Zero-point energy of FPBr with the exact kinetic energy

In FPBr, let ρ₁ and ρ₂ be the vectors from the central P to F and Br, in units of 1.6 and 2.225 Å, and θ the angle between them. Put uᵢ = 1/|ρᵢ|, zᵢ = 1 − uᵢ and d = cos θ + 0.194. With the commonest isotopes and the centre of mass removed, in cm⁻¹,

H = −0.3466∇₁² − 0.04315∇₂² − (0.4611∇₁ + 0.3316∇₂)² + V₁ + V₂ + (0.3466u₁² + 0.04315u₂²)(66400d² + 28800d³) + W,
V₁ = 302000z₁² − 347000z₁³ + 10000000z₁⁶,
V₂ = 257000z₂² − 331000z₂³ + 10000000z₂⁶,
W = 57000z₁z₂ − 9000z₁u₁d − 6700z₂u₁d.

The potential was fitted to B3LYP/def2-TZVPP gradients near equilibrium, except for the sixth powers, which were added to keep each Vᵢ above most of its quadratic term. The rounded numbers define H. Bound the lowest of its levels E₀ ≤ E₁ ≤ … with zero angular momentum. All claims are about this model, not about experiment.

Bounds, including any figure marked "at least", are rounded outwards (lower ones down, upper ones up), and the coefficients of inequalities in the safe direction. Gaps and percentages come from the printed bounds.

Three steps lead to a solvable operator below H. The term with the sum of gradients is the central P atom's kinetic energy, which is nonnegative and is dropped. By Sturm's theorem V₁ ≥ 248000z₁² and V₂ ≥ 206000z₂². And completing squares, 57000z₁z₂ ≥ −17700z₁² − 45900z₂², −9000z₁u₁d ≥ −10700z₁² − 5500·0.3466u₁²d² and −6700z₂u₁d ≥ −5890z₂² − 5500·0.3466u₁²d²; the bend on the other bond is lowered by the same 11000d², to match.

At zero angular momentum ψ depends only on the lengths ρᵢ and on c = cos θ, and on ρ₁ρ₂ψ each −∇ᵢ² acts as −∂²/∂ρᵢ² + uᵢ²L², with L² = −∂_c(1 − c²)∂_c. What is left therefore separates, since both bonds see the same angular operator L² + 55400d² + 28800d³. Its lowest levels λ are at least 229.91 and 689.3, as found in Legendre polynomials with the potential among high degrees replaced by its minimum.

Each bond is then a Kratzer problem k(−∂²/∂ρ² + λu²) + Dz², with levels D(1 − g/n²) for g = D/k and n = v + ½ + √(g + λ + ¼), v = 0, 1, …. For P–F, k = 0.3466 and D = 248000 − 17700 − 10700 = 219600, so g ≈ 633583 and the lowest has n − √g ≈ 0.644563 and an energy of at least 355.22. For P–Br, k = 0.04315 and D = 206000 − 45900 − 5890 = 154210, so g ≈ 3573810 and the lowest has n − √g ≈ 0.560873 and an energy of at least 91.46. Adding the two bonds' energies at the same λ, for quanta (v₁, v₂, angular), gives E₀ ≥ 446.68 from (0, 0, 0), E₁ ≥ 609.55 from (0, 1, 0), E₂ ≥ 625.17 from (0, 0, 1) and E₃ ≥ 772.16 from (0, 2, 0) (200 ms).

That bound on E₀ is 281 under the best upper bound below, or 39% of E₀. In the best trial state below (uncertified), the central atom's kinetic energy accounts for 162 of it, the lowered stretching curves for 55 and the cross terms for 45; the other 19 is gained by relaxing the state.

Temple's inequality needs a bound on E₁ above E₀ ≈ 727.4, and 609.55 is below it. Call the separable operator H₀. The levels of H₀ + t(H − H₀) rise with t, so a lower bound at one t holds at all larger t, and for H. If at some t a level's Ritz value is under the known bound on the next, Lehmann's method bounds that level and all lower ones from below. Starting from the separable state (0, 3, 0), with 520 functions (34 s):

t | known | Ritz value of the level beneath, at this t | new bounds
0.16 | E₆ ≥ 934.52 | 920.6 | E₅ ≥ 920.6
0.18 | E₅ ≥ 920.6 | 904.0 | E₄ ≥ 904
0.24 | E₄ ≥ 904 | 896.2 | E₃ ≥ 896.2
0.48 | E₃ ≥ 896.2 | 880.7 | E₂ ≥ 880.6
0.74 | E₂ ≥ 880.6 | 870.9 | E₁ ≥ 870.9

Now take ρ₁^736.2 exp(−735ρ₁) ρ₂^1297 exp(−1296ρ₂) (1 − cos θ)^107(1 + cos θ)^73 times a polynomial in ρ₁, ρ₂ and cos θ. All integrals are rational multiples of its norm (4.3 s). The Ritz energy ε is an upper bound, and with E₁ ≥ 870.9 and the variance σ², Temple's lower bound is ε − σ²/(870.9 − ε), provided that the denominator is positive.

degree | functions | ε | σ² | Temple's bound | gap/E₀
0 | 1 | 748 | 14870 | 627 | 17%
2 | 10 | 729 | 1998 | 714 | 2.1%
4 | 35 | 727.5 | 193.7 | 726.1 | 0.19%
6 | 84 | 727.381 | 14.12 | 727.281 | 0.014%
8 | 165 | 727.3751 | 0.8676 | 727.3690 | 0.00084%
10 | 286 | 727.37484 | 0.04939 | 727.37449 | 4.8×10⁻⁵%

So 727.37449 ≤ E₀ ≤ 727.37484 for FPBr. The harmonic frequencies of this H are 818.60, 416.21 and 224.62, and half their sum, 729.715, is too high by at least 2.3. The best state has ⟨z₁⟩ = 0.00275, ⟨z₂⟩ = 0.00125 and ⟨d⟩ = −0.00098, uncertified.

Gaps and ratios use the printed bounds unless stated. Intermediate decimals and uncertified values are each rounded from full precision, but the half sum and the gain from relaxing use the printed ones. The final lower bound is the row of degree 10.